Raising a lower bound with T1 and T2 operators, a few at a time: 6 electrons in 5 orbitals of methyl isocyanate

Methyl isocyanate (C₂H₃NO, SMILES CN=C=O, with its heavy atoms numbered from the left). Its heavy atoms lie in the xy plane. Bond lengths in Å: N–C3 1.19; C3–O 1.16. We keep 6 electrons in 5 localized RHF/6-31G* orbitals, and freeze the other 24. Filled in the mean field: 1 = σ(C3–O), 2 = π(C3–O), 3 = πz(C3–O). Empty: 4 = π*(N–C3–O), 5 = σ*(C3–O).

Let a_p and b_p remove an up and a down electron from orbital p, and E_pq = a_p†a_q + b_p†b_q. Then H = Σ h_pq E_pq + ½ Σ (pq|rs) (E_pq E_rs − δ_qr E_ps) is defined by these rounded integrals, with h_pq = h_qp and (pq|rs) = (qp|rs) = (rs|pq). Any others are set to zero. That can drop small repulsion integrals, apart from their mean field, which we add to h. With that and the rounding, this H is only a model of the active space. Energies are in millihartree.
h11 = −4793, h22 = −3698, h33 = −3711, h44 = −2402, h55 = −2928, h12 = 14, h14 = 40, h15 = 532, h24 = −431, h25 = 32, h45 = −15
(11|11) = 923, (11|22) = 675, (11|33) = 677, (11|44) = 538, (11|55) = 793, (22|22) = 668, (22|33) = 614, (22|44) = 468, (22|55) = 623, (33|33) = 682, (33|44) = 440, (33|55) = 625, (44|44) = 543, (44|55) = 532, (55|55) = 741
(12|12) = 89, (13|13) = 88, (14|14) = 27, (15|15) = 173, (23|23) = 30, (24|24) = 105, (25|25) = 38, (34|34) = 10, (35|35) = 37, (45|45) = 46
(11|12) = −2, (11|14) = −8, (11|15) = −96, (11|24) = 53, (11|25) = −2, (11|45) = 11, (22|12) = −5, (22|14) = −10, (22|15) = −116, (22|24) = 118, (22|25) = −8, (22|45) = 4, (33|12) = −3, (33|14) = −9, (33|15) = −123, (33|24) = 106, (33|25) = −8, (33|45) = 7, (44|12) = −9, (44|14) = 7, (44|15) = 27, (44|24) = −32, (44|45) = 10, (55|12) = 7, (55|14) = −8, (55|15) = −75, (55|24) = 45, (55|25) = −2
(12|14) = −3, (12|15) = 4, (12|24) = −5, (12|25) = −19, (12|45) = −51, (13|35) = −23, (14|15) = 8, (14|24) = −9, (14|25) = −26, (14|45) = 17, (15|24) = −102, (15|25) = 11, (15|45) = −5, (23|34) = 10, (24|25) = −7, (24|45) = 2, (25|45) = −2, (34|35) = 2

E₀ is the lowest energy of this finite-basis H for 6 electrons with total spin 0. ⟨H⟩ is linear in the moments γ_pq = ⟨E_pq⟩ and Γ(pq|rs) = ⟨E_pq E_rs⟩ − δ_qr γ_ps, the spin-free one- and two-electron reduced density matrices (RDMs). As H is real, we can take the state to be real, with γ_pq = γ_qp and Γ(pq|rs) = Γ(rs|pq) = Γ(qp|sr). Minimizing ⟨H⟩ over all values of the moments that meet a chosen set of necessary conditions is a semidefinite program, and gives a lower bound (the variational 2-RDM method, or bootstrap).

Our operators are the excitations E_pq, the triplet excitations M_pq = √6 b_p†a_q, the singlet pairs S_pq = b_q a_p + b_p a_q, the triplet pairs T_pq = √6 a_q a_p, the hole pairs S† and T†, and c_p = √2 a_p and c†. The square roots only clear fractions. Averaging a state over all directions of its spin leaves γ and Γ unchanged, so we always do so, for trial states too. Then γ and Γ determine the averages of our operators' products, through ⟨a_p†a_q⟩ = γ_pq/2, ⟨a_p†b_r†b_s a_q⟩ = [2Γ(pq|rs) + Γ(ps|rq)]/6 and ⟨a_p†a_r†a_s a_q⟩ = [Γ(pq|rs) − Γ(ps|rq)]/6, and the same with a and b exchanged.

The N-representability conditions that we impose are:
- Sum rules, two for the number of electrons and one for the total spin: Σ γ_pp = 6, Σ_r Γ(pq|rr) = 5γ_pq and Σ_r Γ(pr|rq) = −γ_pq.
- The square O†O has ⟨O†O⟩ ≥ 0 for every real combination O of the operators in a chosen basis, so that their moment matrix ⟨A†B⟩ is positive semidefinite. It has a block for each type of operator, and the constant 1 counts as type E. Complete blocks give the P (S, T), Q (S†, T†) and G (E, M) conditions.

For a cubic operator O, the three-body terms cancel in the anticommutator {O†, O} = O†O + OO†, which we take as its square. So ⟨{O†, O}⟩ ≥ 0 is one more condition on the same moments (Erdahl). Cubic operators in the basis get blocks of their own, with entries ⟨{A†, B}⟩. The blocks Ec and Ma hold the products E_pq c_r (spin 1/2) and M_pq a_r (spin 3/2), and if complete they give the T2 condition. Sc and Ta hold S_pq c_r (spin 1/2) and T_pq a_r (spin 3/2), and give T1. Not all are independent, as S_pq c_r + S_qr c_p + S_rp c_q = 0.

This H is small enough to diagonalize, so we do that first. To make a trial state, we take the main kets of the exact lowest state, and optimize and round their amplitudes. This trial state, which we don't normalize, gives an upper bound. In its kets, pq creates the singlet pair a_p†b_q† + a_q†b_p†, and pp creates a_p†b_p†.
ψ = 1000|11 22 33⟩ − 76|11 33 44⟩ − 48|22 33 55⟩ − 26|11 24 33⟩ + 26|15 24 33⟩ − 18|11 33 55⟩ − 16|11 22 55⟩ − 15|12 33 45⟩ − 8|22 33 44⟩ + 7|15 33 44⟩ + 6|33 44 55⟩ − 5|11 22 44⟩ + 5|11 33 45⟩ − 4|12 33 44⟩ + 4|12 33 55⟩ − 2|22 33 45⟩ + |11 44 55⟩ + |14 22 33⟩ − |15 22 33⟩ − |24 33 55⟩
Its energy is U ≈ −14712.236, and its correlation energy, counted from its first ket, is 31. The orbitals hold 1.99, 1.98, 2.00, 0.02 and 0.01 electrons. By the gap we mean U minus the lower bound, and by a gain or loss a rise or fall of the lower bound. We also use E₀ to judge our progress and decide when to stop.

We start with every linear and quadratic operator in the basis. The bound is then −14712.855.

At each step we look for single operators or small groups that would rule out the current minimizer, and shortlist them, mainly by cheap estimates that use ψ. We try each candidate by solving again, and keep the one that raises the bound most per operator. Those that we show or work through are picked afterwards: the winner, and a sample that favours large gains and violations. Choices are made before rounding, and ties or very near ties are broken arbitrarily. Gains, losses and computed bounds follow from the rounded gaps, so a very small gain or loss shows as zero. Moments, matrix entries, weights and other diagnostics are each rounded from unrounded values, so they can disagree in the last digits, or show as zero when small. Numbers are computed in floating point unless they are called proved. Proved bounds are rounded outwards, and the windows between them come from the printed numbers, as do percentages. By the minimizer we mean the optimal moments, taken near their analytic centre if they aren't unique.

In tables, O combines the new operators, and perhaps some already in the basis, so that its square has a negative average at the minimizer.

Steps 1 to 5, showing only what we keep:
step | gap | add | O | ⟨{O†, O}⟩ | in ψ | gain
1 | 0.619 | M33a4 | M33a4 | −0.0010 | 0 | 0.034
2 | 0.585 | M21a5, M54a5 | M21a5 + 0.5 M54a5 | −0.0041 | 0.00055 | 0.063
3 | 0.522 | M11a4 | M54a5 + 0.5 M21a5 − 0.4 M11a4 | −0.00066 | 0.00030 | 0.066
4 | 0.456 | M42a4 | M54a5 + 0.5 M21a5 − 0.4 M11a4 + 0.4 M42a4 | −0.00043 | 0.00041 | 0.028
5 | 0.428 | M11a2 | M42a4 + 0.7 M11a2 | −0.0012 | 0.00045 | 0.026

The dual solution is a certificate: it writes ⟨H⟩ as the bound plus nonnegative terms, such as weighted squares. A term's slack is its value in ψ, so the slacks add up to the gap and show where the bound, or ψ, falls short. In a tight certificate, an operator's square can therefore have a large weight only if the operator nearly annihilates ψ. A certificate's split into squares isn't unique, so squares that we quote in different places can come from different splits. If a square averages to −v at the minimizer, forcing it up to zero should raise the bound by about kv²/2, where k is its stiffness. A new operator often gains more than that, since it allows other squares too. One extra solve gives the stiffness of every square: 1/k = gᵀ(∇²Φ)⁻¹g, where g is the gradient of that average with respect to the independent moments, and Φ = −μ Σ log det is the interior-point solver's barrier, summed over the blocks and scalar inequalities, at the central path's point with μ = gap/200.

Step 6. The gap is 0.402. We try 28 candidates, and show 9.
Terms with most slack, taking at most one from each block: the square of E15 − 0.64 E24 + 0.22 E44 − 0.26 + … with weight 432 has 0.13.
(a) The minimizer has γ44 = 0.0192 (0.0184 in ψ) and Γ(14|25) = −0.017 (−0.021 in ψ; coefficient −52 in ⟨H⟩, counting every term with this moment). For A = S45c3 and B = S12c3,
⟨{A†, A}⟩ = 4 − 2γ33 − 2γ44 − 2γ55 + Γ(33|44) + Γ(33|55) + 2Γ(44|55) + 2Γ(45|54) = 0.014375
⟨{A†, B}⟩ = 2Γ(14|25) + 2Γ(15|24) = 0.23895, ⟨{B†, B}⟩ = 4 − 2γ11 − 2γ22 − 2γ33 + 2Γ(11|22) + Γ(11|33) + 2Γ(12|21) + Γ(22|33) = 3.954
So O = A − 0.06B has ⟨{O†, O}⟩ = −0.000065, against 0.00061 in ψ.
Adding S12c3 and S45c3 would give the enlarged matrix the lowest eigenvalue −0.000064, whose eigenvector's square has stiffness 70000, which suggests a gain of less than 0.001. They gain 0.000.
(b) The minimizer has Γ(44|55) = 0.0067 (0.0055 in ψ) and Γ(15|42) = −0.0170 (−0.0163 in ψ; coefficient −204 in ⟨H⟩). For A = M54a5, B = M21a5, C = M11a2 and D = M12a5,
⟨{A†, A}⟩ = 3γ55 − Γ(44|55) − 2Γ(45|54) − 3Γ(55|55) = 0.00829
⟨{A†, B}⟩ = −Γ(12|54) − 2Γ(14|52) = −0.00381, ⟨{B†, B}⟩ = 3γ22 − 2Γ(11|22) + Γ(11|55) − Γ(12|21) − Γ(15|51) − 2Γ(22|55) − Γ(25|52) = 0.0022
⟨{A†, C}⟩ = 0, ⟨{B†, C}⟩ = −3Γ(12|52) = 0.00052, ⟨{C†, C}⟩ = 3γ11 − 3Γ(11|11) − Γ(11|22) − 2Γ(12|21) = 0.0079
⟨{A†, D}⟩ = −Γ(12|45) − 2Γ(15|42) = 0.01922, ⟨{B†, D}⟩ = −3Γ(12|12) = −0.0077, ⟨{C†, D}⟩ = 3Γ(11|15) + Γ(12|25) − Γ(15|22) = −0.0082, ⟨{D†, D}⟩ = 3γ11 − 2Γ(11|22) − 2Γ(11|55) − Γ(12|21) − Γ(15|51) + Γ(22|55) − Γ(25|52) = 0.0526
So O = A + 0.5B − 0.4C − 0.34D has ⟨{O†, O}⟩ = −0.00052, against 0.00012 in ψ.
Adding M12a5 would give eigenvalue −0.00055 and stiffness 110000, so we expect 0.017. It gains 0.048.
Gains from other candidates: M12a5 and M41a5 → 0.059; M32a3 → 0.019; M41a2 → 0.005; M41a5 → 0.005; M42a5 → 0.008; M51a2 → 0.021; M51a5 → 0.010.
We keep M12a5, which takes two electrons from π(C3–O) and σ*(C3–O) and puts one into σ(C3–O). Since M12a5 puts an electron into the nearly full σ(C3–O), and its adjoint puts an electron into the nearly full π(C3–O), both nearly annihilate ψ, and its square averages to only 0.052 there. The new certificate has M12a5 in the square of M54a5 − 0.91 M33a4 + 0.46 M21a5 − 0.25 M12a5 + …, with weight 132.

Step 7. The gap is 0.354. We try 26 candidates, and show 9.
(a) The minimizer has Γ(44|44) = 0.0124 (0.0119 in ψ) and Γ(14|41) = −0.0184 (−0.0178 in ψ; coefficient 27 in ⟨H⟩). For A = M42a4, B = M11a2 and C = M42a5,
⟨{A†, A}⟩ = 3γ44 − Γ(22|44) − 2Γ(24|42) − 3Γ(44|44) = 0.00323
⟨{A†, B}⟩ = Γ(11|44) + 2Γ(14|41) = −0.00508, ⟨{B†, B}⟩ = 3γ11 − 3Γ(11|11) − Γ(11|22) − 2Γ(12|21) = 0.00829
⟨{A†, C}⟩ = Γ(22|45) − Γ(24|52) − 3Γ(44|45) = 0.0027, ⟨{B†, C}⟩ = Γ(11|45) + 2Γ(14|51) = 0.0015, ⟨{C†, C}⟩ = 3γ44 − 2Γ(22|44) + Γ(22|55) − Γ(24|42) − Γ(25|52) − 2Γ(44|55) − Γ(45|54) = 0.049
So O = A + 0.6B − 0.07C has ⟨{O†, O}⟩ = −0.00015, against 0.00014 in ψ.
Adding M42a5 would give eigenvalue −0.00019 and stiffness 430000, so we expect 0.008. It gains 0.010.
(b) The minimizer has Γ(11|15) = −0.0081 (−0.0064 in ψ; coefficient −192 in ⟨H⟩) and Γ(11|24) = −0.0953 (−0.0938 in ψ; coefficient 106 in ⟨H⟩). For A = M11a4, B = M12a5, C = M11a2 and D = M51a2,
⟨{A†, A}⟩ = 3γ11 − 3Γ(11|11) − Γ(11|44) − 2Γ(14|41) = 0.022056
⟨{A†, B}⟩ = Γ(12|45) − Γ(15|42) = 0.031507, ⟨{B†, B}⟩ = 3γ11 − 2Γ(11|22) − 2Γ(11|55) − Γ(12|21) − Γ(15|51) + Γ(22|55) − Γ(25|52) = 0.05226
⟨{A†, C}⟩ = −Γ(11|24) − 2Γ(12|41) = −0.000703, ⟨{B†, C}⟩ = 3Γ(11|15) + Γ(12|25) − Γ(15|22) = −0.00750, ⟨{C†, C}⟩ = 3γ11 − 3Γ(11|11) − Γ(11|22) − 2Γ(12|21) = 0.00829
⟨{A†, D}⟩ = −Γ(14|25) − 2Γ(15|24) = −0.2554, ⟨{B†, D}⟩ = 3Γ(15|15) = −0.2851, ⟨{C†, D}⟩ = 3γ15 − 3Γ(11|15) − Γ(12|25) − 2Γ(15|22) = 0.0146, ⟨{D†, D}⟩ = 3γ55 + Γ(11|22) − 2Γ(11|55) − Γ(12|21) − Γ(15|51) − 2Γ(22|55) − Γ(25|52) = 5.91
So O = A − 0.6B − 0.5C + 0.016D has ⟨{O†, O}⟩ = −0.000083, against 0.00041 in ψ.
Adding M51a2 would give eigenvalue −0.00028 and stiffness 220000, so we expect 0.009. It gains 0.016.
Gains from other candidates: M12a4 → 0.004; M14a5 → 0.004; M32a3 → 0.011; M41a4 → 0.013; M41a5 → 0.011; M51a4 → 0.008; M52a4 → 0.003.
We keep M51a2, which takes two electrons from σ(C3–O) and π(C3–O) and puts one into σ*(C3–O).

Step 8. The gap is 0.338. We try 24 candidates, and show 8.
(a) The minimizer has Γ(44|55) = 0.0065 (0.0055 in ψ). For A = M54a5, B = M21a5, C = M12a5 and D = M51a4,
⟨{A†, A}⟩ = 3γ55 − Γ(44|55) − 2Γ(45|54) − 3Γ(55|55) = 0.008463
⟨{A†, B}⟩ = −Γ(12|54) − 2Γ(14|52) = −0.004094, ⟨{B†, B}⟩ = 3γ22 − 2Γ(11|22) + Γ(11|55) − Γ(12|21) − Γ(15|51) − 2Γ(22|55) − Γ(25|52) = 0.00245
⟨{A†, C}⟩ = −Γ(12|45) − 2Γ(15|42) = 0.019189, ⟨{B†, C}⟩ = −3Γ(12|12) = −0.00862, ⟨{C†, C}⟩ = 3γ11 − 2Γ(11|22) − 2Γ(11|55) − Γ(12|21) − Γ(15|51) + Γ(22|55) − Γ(25|52) = 0.05248
⟨{A†, D}⟩ = Γ(14|45) − Γ(15|44) + 3Γ(15|55) = 0.00774, ⟨{B†, D}⟩ = −3Γ(25|45) = −0.00252, ⟨{C†, D}⟩ = 0, ⟨{D†, D}⟩ = 3γ55 + Γ(11|44) − 2Γ(11|55) − Γ(14|41) − Γ(15|51) − 2Γ(44|55) − Γ(45|54) = 0.0520
So O = A + 0.6B − 0.27C − 0.12D has ⟨{O†, O}⟩ = −0.000057, against 0.00011 in ψ.
Adding M51a4 would give eigenvalue −0.00034 and stiffness 590000, so we expect 0.034. It gains 0.041.
(b) The minimizer has Γ(44|44) = 0.0124 (0.0119 in ψ) and Γ(14|41) = −0.0184 (−0.0178 in ψ; coefficient 27 in ⟨H⟩). For A = M42a4, B = M11a2 and C = M51a5,
⟨{A†, A}⟩ = 3γ44 − Γ(22|44) − 2Γ(24|42) − 3Γ(44|44) = 0.00314
⟨{A†, B}⟩ = Γ(11|44) + 2Γ(14|41) = −0.00509, ⟨{B†, B}⟩ = 3γ11 − 3Γ(11|11) − Γ(11|22) − 2Γ(12|21) = 0.00844
⟨{A†, C}⟩ = 0, ⟨{B†, C}⟩ = −Γ(12|55) − 2Γ(15|52) = −0.00134, ⟨{C†, C}⟩ = 3γ55 − Γ(11|55) − 2Γ(15|51) − 3Γ(55|55) = 0.0032
So O = A + 0.6B + 0.3C has ⟨{O†, O}⟩ = −0.00012, against 0.00016 in ψ.
Adding M51a5 would give eigenvalue −0.00028 and stiffness 180000, so we expect 0.007. It gains 0.012.
Gains from other candidates: M24a5 → 0.011; M33a5 → 0.001; M41a4 → 0.015; M41a5 → 0.025; M42a5 → 0.012; M44a5 → 0.002.
We keep M51a4, which takes two electrons from σ(C3–O) and π*(N–C3–O) and puts one into σ*(C3–O). Since M51a4 takes an electron from the nearly empty π*(N–C3–O), and its adjoint puts an electron into the nearly full σ(C3–O), both nearly annihilate ψ, and its square averages to only 0.052 there. The new certificate has M51a4 in the square of M11a4 − 0.93 M11a2 + 0.7 M42a4 + 0.41 M51a4 + …, with weight 82, and its cross terms with M51a4 supply 200 of the coefficient 1064 of γ15 in ⟨H⟩.

Step 9. The gap is 0.297. We try 23 candidates, and show 9.
Slack in each block or other part of the certificate, leaving out any that rounds to zero: E 0.174, M 0.025, S 0.016, S† 0.039, T† 0.020, Ma 0.023.
(a) The minimizer has Γ(14|41) = −0.0184 (−0.0178 in ψ; coefficient 27 in ⟨H⟩) and Γ(44|44) = 0.0124 (0.0119 in ψ). For A = M42a4, B = M11a2 and C = M21a2,
⟨{A†, A}⟩ = 3γ44 − Γ(22|44) − 2Γ(24|42) − 3Γ(44|44) = 0.00318
⟨{A†, B}⟩ = Γ(11|44) + 2Γ(14|41) = −0.00507, ⟨{B†, B}⟩ = 3γ11 − 3Γ(11|11) − Γ(11|22) − 2Γ(12|21) = 0.00838
⟨{A†, C}⟩ = Γ(12|44) + 2Γ(14|42) = −0.00193, ⟨{B†, C}⟩ = 3γ12 − 3Γ(11|12) − 3Γ(12|22) = −0.0004, ⟨{C†, C}⟩ = 3γ22 − Γ(11|22) − 2Γ(12|21) − 3Γ(22|22) = 0.0117
So O = A + 0.6B + 0.2C has ⟨{O†, O}⟩ = −0.00029, against 0.00025 in ψ.
Adding M21a2 would give eigenvalue −0.00033 and stiffness 320000, so we expect 0.017. It gains 0.023.
(b) The minimizer has Γ(14|41) = −0.0184 (−0.0178 in ψ; coefficient 27 in ⟨H⟩) and Γ(44|44) = 0.0124 (0.0119 in ψ). For A = M42a4, B = M11a2 and C = M42a5,
⟨{A†, A}⟩ = 3γ44 − Γ(22|44) − 2Γ(24|42) − 3Γ(44|44) = 0.00318
⟨{A†, B}⟩ = Γ(11|44) + 2Γ(14|41) = −0.00507, ⟨{B†, B}⟩ = 3γ11 − 3Γ(11|11) − Γ(11|22) − 2Γ(12|21) = 0.00838
⟨{A†, C}⟩ = Γ(22|45) − Γ(24|52) − 3Γ(44|45) = 0.0034, ⟨{B†, C}⟩ = Γ(11|45) + 2Γ(14|51) = 0.0013, ⟨{C†, C}⟩ = 3γ44 − 2Γ(22|44) + Γ(22|55) − Γ(24|42) − Γ(25|52) − 2Γ(44|55) − Γ(45|54) = 0.051
So O = A + 0.6B − 0.1C has ⟨{O†, O}⟩ = −0.00021, against 0.00023 in ψ.
Adding M42a5 would give eigenvalue −0.00030 and stiffness 540000, so we expect 0.024. It gains 0.029.
Gains from other candidates: M14a5 → 0.016; M24a5 → 0.027; M31a3 → 0.001; M41a2 → 0.012; M41a4 → 0.026; M41a5 → 0.003; M44a5 → 0.005.
We keep M42a5, which takes two electrons from π(C3–O) and σ*(C3–O) and puts one into π*(N–C3–O).

Step 10. The gap is 0.268. We try 23 candidates.
Terms with most slack: the square of E15 − 0.69 E24 + 0.31 E44 − 0.51 + … with weight 408 has 0.13.
As a check, we then solve for each operator not yet in block Ma, with these gains: M11a3 → 0.000; M11a5 → 0.004; M12a3 → 0.000; M12a4 → 0.002; M13a4 → 0.000; M13a5 → 0.000; M14a5 → 0.015; M21a2 → 0.002; M21a3 → 0.000; M21a4 → 0.006; M22a3 → 0.000; M22a4 → 0.000; M22a5 → 0.003; M23a4 → 0.000; M23a5 → 0.000; M24a5 → 0.002; M31a2 → 0.000; M31a3 → 0.000; M31a4 → 0.000; M31a5 → 0.000; M32a3 → 0.000; M32a4 → 0.000; M32a5 → 0.000; M33a5 → 0.000; M34a5 → 0.000; M41a2 → 0.007; M41a3 → 0.000; M41a4 → 0.002; M41a5 → 0.007; M42a3 → 0.000; M43a4 → 0.000; M43a5 → 0.000; M44a5 → 0.003; M51a3 → 0.000; M51a5 → 0.001; M52a3 → 0.000; M52a4 → 0.001; M52a5 → 0.000; M53a4 → 0.000; M53a5 → 0.000.
The best of these is also the best of our candidates. We keep M14a5, which takes two electrons from π*(N–C3–O) and σ*(C3–O) and puts one into σ(C3–O).

Step 11. The gap is 0.253. We try 23 candidates, and show 8.
(a) The minimizer has γ44 = 0.0189 (0.0184 in ψ) and γ15 = −0.0072 (−0.0064 in ψ; coefficient 1064 in ⟨H⟩). For A = S14c2, B = S45c2 and C = S44c1,
⟨{A†, A}⟩ = 4 − 2γ11 − 2γ22 − 2γ44 + Γ(11|22) + 2Γ(11|44) + 2Γ(14|41) + Γ(22|44) = 0.0018
⟨{A†, B}⟩ = −2γ15 + 2Γ(14|45) + Γ(15|22) + 2Γ(15|44) = −0.0023, ⟨{B†, B}⟩ = 4 − 2γ22 − 2γ44 − 2γ55 + Γ(22|44) + Γ(22|55) + 2Γ(44|55) + 2Γ(45|54) = 0.0147
⟨{A†, C}⟩ = 2γ24 + 2Γ(12|41) − 2Γ(24|44) = −0.0096, ⟨{B†, C}⟩ = 2Γ(12|45) = 0.0286, ⟨{C†, C}⟩ = 8 − 4γ11 − 8γ44 + 4Γ(11|44) + 4Γ(44|44) = 0.0663
So O = A − 0.6B + 0.4C has ⟨{O†, O}⟩ = −0.00095, against 0.00041 in ψ.
Adding S14c2, S44c1 and S45c2 would give eigenvalue −0.00069 and stiffness 54000, so we expect 0.013. They gain 0.014, though none of them helps alone.
(b) The minimizer has Γ(22|55) = 0.0157 (0.0153 in ψ). For A = M21a5, B = M54a5, C = M51a2 and D = M41a2,
⟨{A†, A}⟩ = 3γ22 − 2Γ(11|22) + Γ(11|55) − Γ(12|21) − Γ(15|51) − 2Γ(22|55) − Γ(25|52) = 0.002307
⟨{A†, B}⟩ = −Γ(12|54) − 2Γ(14|52) = −0.003955, ⟨{B†, B}⟩ = 3γ55 − Γ(44|55) − 2Γ(45|54) − 3Γ(55|55) = 0.00856
⟨{A†, C}⟩ = −3Γ(25|25) = 0.1042, ⟨{B†, C}⟩ = Γ(14|25) − Γ(15|24) = −0.1576, ⟨{C†, C}⟩ = 3γ55 + Γ(11|22) − 2Γ(11|55) − Γ(12|21) − Γ(15|51) − 2Γ(22|55) − Γ(25|52) = 5.91
⟨{A†, D}⟩ = −3Γ(24|25) = −0.0364, ⟨{B†, D}⟩ = 0, ⟨{C†, D}⟩ = 3γ45 − 2Γ(11|45) − Γ(14|51) − 2Γ(22|45) − Γ(24|52) = 0, ⟨{D†, D}⟩ = 3γ44 + Γ(11|22) − 2Γ(11|44) − Γ(12|21) − Γ(14|41) − 2Γ(22|44) − Γ(24|42) = 5.91
So O = A + 0.3B − 0.01C + 0.006D has ⟨{O†, O}⟩ = −0.000067, against 0.000061 in ψ.
Adding M41a2 would give eigenvalue −0.00014 and stiffness 330000, so we expect 0.003. It gains 0.007.
Gains from other candidates: M12a4, M21a2 and M21a4 → 0.044; M12a4, M41a4 and M44a5 → 0.033; M21a2 → 0.003; M41a4 → 0.004; M41a5 → 0.012; M51a5 → 0.003.
We keep M12a4, M21a2 and M21a4. The new certificate has M21a4 in the square of M12a4 − 0.91 M21a2 + 0.59 M21a5 + 0.48 M21a4 + …, with weight 19, and its cross terms with M21a4 supply 50 of the coefficient 236 of Γ(22|24) in ⟨H⟩.

Step 12. The gap is 0.209. We try 18 candidates, and show 9.
add | lowest eigenvector of the enlarged matrix | eigenvalue −v | eigenvector's square in ψ | k | kv²/2 | gain
M11a5 | 0.7 M11a5 − 0.5 M21a2 + 0.3 M21a4 − 0.2 M42a5 + … | −0.00029 | 0.00012 | 100000 | 0.004 | 0.006
M22a5 | 0.6 M42a4 − 0.5 M21a2 − 0.4 M22a5 + 0.4 M21a4 + … | −0.00012 | 0.00030 | 90000 | 0.001 | 0.002
M22a5, M24a5 | 0.6 M22a5 + 0.6 M21a2 − 0.5 M21a4 + 0.2 M42a5 + … | −0.00050 | 0.00010 | 67000 | 0.008 | 0.016
M22a5, M51a5 | 0.6 M51a5 − 0.5 M21a2 − 0.4 M22a5 + 0.4 M21a4 + … | −0.00036 | 0.00019 | 50000 | 0.003 | 0.009
M41a4 | 0.7 M21a2 − 0.4 M12a4 + 0.3 M41a4 − 0.3 M21a5 + … | −0.000070 | 0.000020 | 480000 | 0.001 | 0.003
M41a5 | 0.8 M21a5 + 0.3 M41a5 − 0.3 M11a2 + 0.2 M11a4 + … | −0.00014 | 0.00013 | 130000 | 0.001 | 0.010
M44a5 | 0.7 M42a4 − 0.4 M21a5 − 0.4 M12a4 + 0.3 M44a5 + … | −0.000053 | 0.000030 | 280000 | <0.001 | 0.001
M52a4 | 0.7 M52a4 − 0.4 M54a5 − 0.3 M42a4 + 0.3 M42a5 + … | −0.00026 | 0.000023 | 50000 | 0.002 | 0.005
S14c2, S44c1, S45c2 | 0.8 S14c2 − 0.5 S45c2 + 0.3 S44c1 | −0.00010 | 0.00026 | 77000 | <0.001 | 0.001
We keep M41a5, which takes two electrons from σ(C3–O) and σ*(C3–O) and puts one into π*(N–C3–O).

Step 13. The gap is 0.199. We try 22 candidates, and show 8.
Slack by part: E 0.121, M 0.004, S 0.008, S† 0.041, T† 0.005, Ma 0.020.
Terms with most slack: the square of E15 − 0.68 E24 + 0.2 E44 − 0.2 + … with weight 405 has 0.12.
The minimizer has Γ(15|22) = −0.0089 (−0.0073 in ψ; coefficient −232 in ⟨H⟩) and Γ(15|42) = −0.0168 (−0.0163 in ψ; coefficient −204 in ⟨H⟩). For A = M22a5, B = M21a4, C = M21a2 and D = M24a5,
⟨{A†, A}⟩ = 3γ22 − 3Γ(22|22) − Γ(22|55) − 2Γ(25|52) = 0.02441
⟨{A†, B}⟩ = Γ(12|45) − Γ(15|42) = 0.030825, ⟨{B†, B}⟩ = 3γ22 − 2Γ(11|22) + Γ(11|44) − Γ(12|21) − Γ(14|41) − 2Γ(22|44) − Γ(24|42) = 0.04936
⟨{A†, C}⟩ = 2Γ(12|25) + Γ(15|22) = 0.00216, ⟨{B†, C}⟩ = Γ(11|24) − Γ(12|41) − 3Γ(22|24) = 0.01361, ⟨{C†, C}⟩ = 3γ22 − Γ(11|22) − 2Γ(12|21) − 3Γ(22|22) = 0.01210
⟨{A†, D}⟩ = −3Γ(22|24) + Γ(24|55) − Γ(25|54) = 0.1560, ⟨{B†, D}⟩ = Γ(12|25) + Γ(14|45) + 2Γ(15|22) − Γ(15|44) = −0.0051, ⟨{C†, D}⟩ = Γ(14|25) − Γ(15|24) = −0.159, ⟨{D†, D}⟩ = 3γ22 − 2Γ(22|44) − 2Γ(22|55) − Γ(24|42) − Γ(25|52) + Γ(44|55) − Γ(45|54) = 5.91
So O = A − 0.76B + 0.5C − 0.014D has ⟨{O†, O}⟩ = −0.00018, against 0.00068 in ψ.
Adding M22a5 and M24a5 would give eigenvalue −0.00045 and stiffness 120000, so we expect 0.012. They gain 0.020, and separately they gain 0.001 and 0.004.
Gains from other candidates: M11a5 → 0.006; M22a5 → 0.001; M24a5 and M44a5 → 0.018; M31a3 → 0.000; M32a3 → 0.000; M51a5 → 0.006; M52a4 → 0.005.
We keep M22a5 and M24a5.

Step 14. The gap is 0.179. We try 12 candidates, and show 7.
add | eigenvector | −v | in ψ | k | kv²/2 | gain
M11a5 | 0.7 M11a5 + 0.5 M22a5 + 0.3 M54a5 + 0.2 M42a4 + … | −0.000092 | 0.000028 | 430000 | 0.002 | 0.007
M41a2 | 0.6 M42a4 − 0.5 M21a4 + 0.4 M22a5 + 0.015 M41a2 + … | −0.000088 | 0.000012 | 350000 | 0.001 | 0.004
M41a4 | 0.6 M21a2 − 0.5 M12a4 + 0.4 M41a4 + 0.2 M21a5 + … | −0.000082 | 0.0000087 | 910000 | 0.003 | 0.006
M44a5 | 0.7 M44a5 + 0.4 M21a4 − 0.3 M21a2 − 0.2 M12a4 + … | −0.00010 | 0.000049 | 330000 | 0.002 | 0.004
M51a5 | 0.7 M51a5 + 0.6 M12a4 − 0.4 M21a2 − 0.2 M21a5 + … | −0.00016 | 0.000023 | 350000 | 0.004 | 0.006
M52a4 | 0.6 M52a4 − 0.5 M42a4 − 0.3 M11a2 + 0.3 M21a2 + … | −0.00010 | 0.000014 | 150000 | 0.001 | 0.002
M52a5 | 0.7 M52a5 − 0.5 M42a4 − 0.4 M51a4 − 0.2 M11a2 + … | −0.000066 | 0.0000093 | 440000 | 0.001 | 0.001
We keep M11a5, which takes two electrons from σ(C3–O) and σ*(C3–O) and puts one into σ(C3–O). The new certificate has M11a5 in the square of M11a5 + 0.53 M22a5 + 0.4 M54a5 − 0.36 M11a4 + …, with weight 175.

Step 15. The gap is 0.172. We try 12 candidates, and show 8.
add | eigenvector | −v | in ψ | k | kv²/2 | gain
M32a3 | 0.6 M32a3 + 0.5 M42a4 + 0.4 M22a5 + 0.3 M12a4 + … | −0.000019 | 0.0000057 | 860000 | <0.001 | 0.001
M33a5 | 0.6 M11a5 + 0.4 M54a5 + 0.4 M33a4 + 0.4 M33a5 + … | −0.0000065 | 0.0000085 | 970000 | <0.001 | 0.000
M41a2 | 0.5 M12a4 + 0.5 M21a4 + 0.4 M11a5 − 0.013 M41a2 + … | −0.000059 | 0.000019 | 1600000 | 0.003 | 0.005
M41a4 | 0.7 M21a2 − 0.4 M12a4 − 0.4 M11a5 + 0.3 M41a4 + … | −0.000046 | 0.000010 | 1800000 | 0.002 | 0.003
M44a5 | 0.6 M44a5 − 0.5 M11a5 − 0.3 M33a4 − 0.3 M54a5 + … | −0.000012 | 0.0000037 | 470000 | <0.001 | 0.000
M51a5 | 0.6 M51a5 − 0.5 M21a2 + 0.4 M12a4 − 0.3 M21a5 + … | −0.000088 | 0.000012 | 450000 | 0.002 | 0.003
M52a4 | 0.8 M52a4 − 0.3 M12a4 + 0.2 M42a5 − 0.2 M54a5 + … | −0.00012 | 0.000004 | 140000 | 0.001 | 0.003
M52a5 | 0.7 M52a5 − 0.5 M51a4 − 0.3 M22a5 − 0.2 M42a4 + … | −0.000036 | 0.0000070 | 520000 | <0.001 | 0.001
We keep M41a2, which takes two electrons from σ(C3–O) and π(C3–O) and puts one into π*(N–C3–O). To see why M21a4 and M41a2 go together, note that M21a4|11 33 44⟩ = −M41a2|11 22 33⟩. These kets have amplitudes −76 and 1000 in ψ, so they cancel in M21a4 − 0.076 M41a2. Its square averages to 0.014 in ψ, against 0.048 for M21a4 alone.

Step 16. The gap is 0.167. We try 12 candidates, and show 5.
Gains from some candidates: M41a4 → 0.001; M44a5 → 0.000; M51a5 → 0.002; M52a4 → 0.001; M52a5 → 0.001.
A larger group can help where its members can't. So when progress is slow, we may also add many of a block's operators at once, and repeatedly drop those that the certificate needs least. Of the groups along the way that are small enough for one step (never over 14) and keep over 15% of the gain that the pruning starts with, we take the one that gains most per operator. Blocks that are hardly violated or lack fewer than four operators are left out. A dash means that the operators added gain too little to be worth pruning, or that pruning left no such group. In block Ec the pruning starts from only 64 of the missing operators.
block | lowest eigenvalue if complete | missing operators | gain from all | group left by pruning | its gain | per operator
Ec | −0.00050 | 125 | 0.150 | – | – | –
Ma | −0.00028 | 31 | 0.015 | M51a5, M52a4 | 0.005 | 0.0025
Sc | −0.00035 | 50 | 0.017 | S22c1, S33c1, S44c5, S45c2, S55c1, S55c2 | 0.010 | 0.0017
We keep M51a5 and M52a4.

At step 15 we also tried adding many operators at once and pruning them, but got no better small group. With 21 operators added, the bound is −14712.398 and the gap is 0.162. We stop here, after trying two more steps and undoing them, because they gain little per operator. The first one's best candidate, M32a3, would gain only 0.002. Adding many operators at once and pruning them gives no better small group.

To judge what completing one block would gain, we can add up kv²/2 over the negative eigenvectors that it would have at the last minimizer:
block | lowest eigenvalue | Σ kv²/2 | gain
Ec | −0.00046 | 0.10 | 0.145
Ma | −0.00018 | 0.009 | 0.010
Sc | −0.00024 | 0.010 | 0.014
Ta | 0 | 0 | 0.000
Completing every cubic block would leave a gap of 0.017.

A cheaper search takes the candidate with the highest score per operator at each step, without trying the others. Let −v be the lowest eigenvalue that the candidate's block would have at the minimizer, and s the average in ψ of that eigenvector's square. To offset the factors √6, we divide the violations in blocks Ma and Ta by 1.5 before comparing them. From the same start, each score picks up to 14 operators, and stops sooner if it finds no candidate that fits. These are its picks, and the gap after each:
By the violation v: S15c4 and S44c2 → 0.587; S11c5, S24c1, S24c5 and S44c1 → 0.510; S33c5 → 0.487; S14c2 → 0.463; S33c1 and S55c1 → 0.445; S25c1 → 0.436; S55c2 → 0.419; S22c1 and S44c5 → 0.355.
By the relative violation v/(v + s): M33a4 → 0.585; M32a3 → 0.582; M31a3 → 0.582; M33a5 → 0.582; M21a5 and M54a5 → 0.509; M22a4 → 0.449; M51a2 → 0.426; M51a4 → 0.396; M12a5 → 0.378; M11a2 → 0.342; M14a5 → 0.308; M52a5 → 0.280; M21a2 → 0.262.
By their product v²/(v + s): S15c4 and S44c2 → 0.587; S11c5, S24c1, S24c5 and S44c1 → 0.510; M33a4 → 0.469; S14c2 → 0.454; S33c1 and S55c1 → 0.438; S33c5 → 0.415; S25c1 and S55c2 → 0.398; M32a3 → 0.374.
By the estimate kv²/2, capped at gap × v/(v + s): M33a4 → 0.585; M21a5 and M54a5 → 0.522; M11a4 → 0.456; M51a4 → 0.430; M11a2 → 0.395; M14a5 → 0.353; M12a5 → 0.322; M51a2 → 0.308; M42a4 → 0.281; M42a5 → 0.253; M12a4, M21a2 and M21a4 → 0.209.
The search above left 0.209 after 14 operators.

The sum-of-squares certificate for the conditions that we chose, rounded to rational numbers and verified in exact arithmetic, proves E₀ ≥ −14712.398. These are some of its main squares:
weight | operator | slack
573 | E15 − 0.42 E24 + 0.14 E44 − 0.1 E42 + … | 0.106
143 | M11a5 + 0.58 M22a5 + 0.41 M12a4 − 0.1 M52a4 + … | 0.001
143 | M11a2 − 0.55 M42a4 − 0.5 M51a4 + 0.29 M11a4 + … | 0.001
104 | M21a5 + 0.71 M11a4 − 0.66 M54a5 + 0.64 M33a4 + … | 0.007
89 | M51a5 + 0.46 M52a4 − 0.45 M21a2 + 0.17 M42a5 + … | 0.002
26 | M52a4 + 0.77 M22a5 − 0.77 M21a4 + 0.68 M21a2 + … | 0.001
Note that E15|15 24 33⟩ = 2 E42|11 22 33⟩ and E15|12 33 45⟩ = −E42|11 22 33⟩. In ψ, |15 24 33⟩, |12 33 45⟩ and |11 22 33⟩ have amplitudes 26, −15 and 1000, so they cancel in E15 − 0.067 E42. Its square averages to 0.0049 in ψ, against 0.014 for E15 alone.

With the trial state, we have proved −14712.398 ≤ E₀ ≤ −14712.235, a window of 0.163, or 0.53% of ψ's correlation energy. Our earlier diagonalization gave E₀ ≈ −14712.251, so the lower bound is off by 0.147 and the upper by 0.016.